Nine impenetrable particles of unequal masses

Point particles of masses 2, 6, 6, 6, 3, 1, 2, 3 and 6 keep that order in a hard box of length 1. H = −Σ(1/mᵢ)∂ᵢ², and ψ vanishes at every contact, so this is a billiard in a 9-simplex. Bound its ground energy E, in units of π².

Bounds are rounded outwards (lower ones down, upper ones up). Percentages come from the printed bounds.

Equal masses m are free fermions with E = 285/m, and adding mass lowers E, so 95/2 ≤ E ≤ 285.

Let s₀, …, s₉ be the gaps. Their product φ is positive, and its local energy Hφ/φ, whose minimum is a lower bound (Barta), is 1/(s₀s₁) + 1/(3s₁s₂) + 1/(3s₂s₃) + 1/(3s₃s₄) + 2/(3s₄s₅) + 2/(s₅s₆) + 1/(s₆s₇) + 2/(3s₇s₈) + 1/(3s₈s₉). Apply AM–GM with the weights (8, 3, 4, 4, 4, 8, 5, 5, 5)/46. The resulting monomial is least at s = (8, 11, 7, 8, 8, 12, 13, 10, 10, 5)/92, so π²E ≥ 8×46³/(5⁵·7⁷·8³²·10²⁵·11¹¹·12¹⁶·13¹³·15⁵·16⁸·18³·24⁸·30⁵)^(1/46), or E ≥ 57.79.

Dropping the kinetic energy of every (k + 1)-th particle turns it into a wall that may stand anywhere. A block between walls costs e/length², and by Hölder the blocks together cost at least (Σ∛e)³. Unequal blocks are triangles and tetrahedra, certified by finite elements. Their e and all cube roots are rounded down.

k | frozen particles | blocks' masses and e | cost
1 | 1, 3, 5, 7, 9 | (6) 1/6; (6) 1/6; (1) 1; (3) 1/3 | (0.550 + 0.550 + 1 + 0.693)³ ≥ 21.78
1 | 2, 4, 6, 8 | (2) 1/2; (6) 1/6; (3) 1/3; (2) 1/2; (6) 1/6 | (0.793 + 0.550 + 0.693 + 0.793 + 0.550)³ ≥ 38.58
2 | 1, 4, 7 | (6, 6) 5/6; (3, 1) 3.111; (3, 6) 1.214 | (0.941 + 1.459 + 1.066)³ ≥ 41.63
2 | 2, 5, 8 | (2) 1/2; (6, 6) 5/6; (1, 2) 3.643; (6) 1/6 | (0.793 + 0.941 + 1.538 + 0.550)³ ≥ 55.83
2 | 3, 6, 9 | (2, 6) 1.555; (6, 3) 1.214; (2, 3) 2.062 | (1.158 + 1.066 + 1.272)³ ≥ 42.72
3 | 1, 5, 9 | (6, 6, 6) 7/3; (1, 2, 3) 8.116 | (1.326 + 2.009)³ ≥ 37.09
3 | 2, 6 | (2) 1/2; (6, 6, 3) 3.054; (2, 3, 6) 4.415 | (0.793 + 1.450 + 1.640)³ ≥ 58.54
3 | 3, 7 | (2, 6) 1.555; (6, 3, 1) 6.090; (3, 6) 1.214 | (1.158 + 1.826 + 1.066)³ ≥ 66.43
3 | 4, 8 | (2, 6, 6) 3.665; (3, 1, 2) 7.924; (6) 1/6 | (1.541 + 1.993 + 0.550)³ ≥ 68.11

Each particle moves in k of its k + 1 rows, so E ≥ 21.78 + 38.58 ≥ 60.36, E ≥ (41.63 + 55.83 + 42.72)/2 ≥ 70.09 and E ≥ (37.09 + 58.54 + 66.43 + 68.11)/3 ≥ 76.72. From above, try Πsᵃ, with a power a for each gap.

gap | adjacent Σ1/m | a | Σ(1/m)/(2a − 1) | mean s
s₀ | 1/2 | 3/2 | 1/4 | 4/40.5 = 0.099
s₁ | 1/2 + 1/6 = 2/3 | 3/2 | 1/3 | 4/40.5 = 0.099
s₂ | 1/6 + 1/6 = 1/3 | 5/4 | 2/9 | 3.5/40.5 = 0.086
s₃ | 1/6 + 1/6 = 1/3 | 5/4 | 2/9 | 3.5/40.5 = 0.086
s₄ | 1/6 + 1/3 = 1/2 | 3/2 | 1/4 | 4/40.5 = 0.099
s₅ | 1/3 + 1 = 4/3 | 2 | 4/9 | 5/40.5 = 0.123
s₆ | 1 + 1/2 = 3/2 | 2 | 1/2 | 5/40.5 = 0.123
s₇ | 1/2 + 1/3 = 5/6 | 7/4 | 1/3 | 4.5/40.5 = 0.111
s₈ | 1/3 + 1/6 = 1/2 | 3/2 | 1/4 | 4/40.5 = 0.099
s₉ | 1/6 | 1 | 1/6 | 3/40.5 = 0.074

With Σ(2a + 1) = 40.5 and the fourth column's sum, Dirichlet's integral gives π²E ≤ 39.5×38.5×(107/36)/4. A polynomial factor improves on it:

degree | terms | E ≤ | excess over 76.72 | time
0 | 1 | 114.5 | 49% | 8 ms
1 | 10 | 112.7 | 47% | 9 ms
2 | 55 | 104.4 | 36% | 10 ms
3 | 220 | 101.7 | 33% | 90 ms

So 76.72 ≤ E ≤ 101.7, where the lower bound is that of k = 3. The last trial state has the mean gaps (0.092, 0.101, 0.082, 0.083, 0.096, 0.133, 0.137, 0.114, 0.095, 0.067).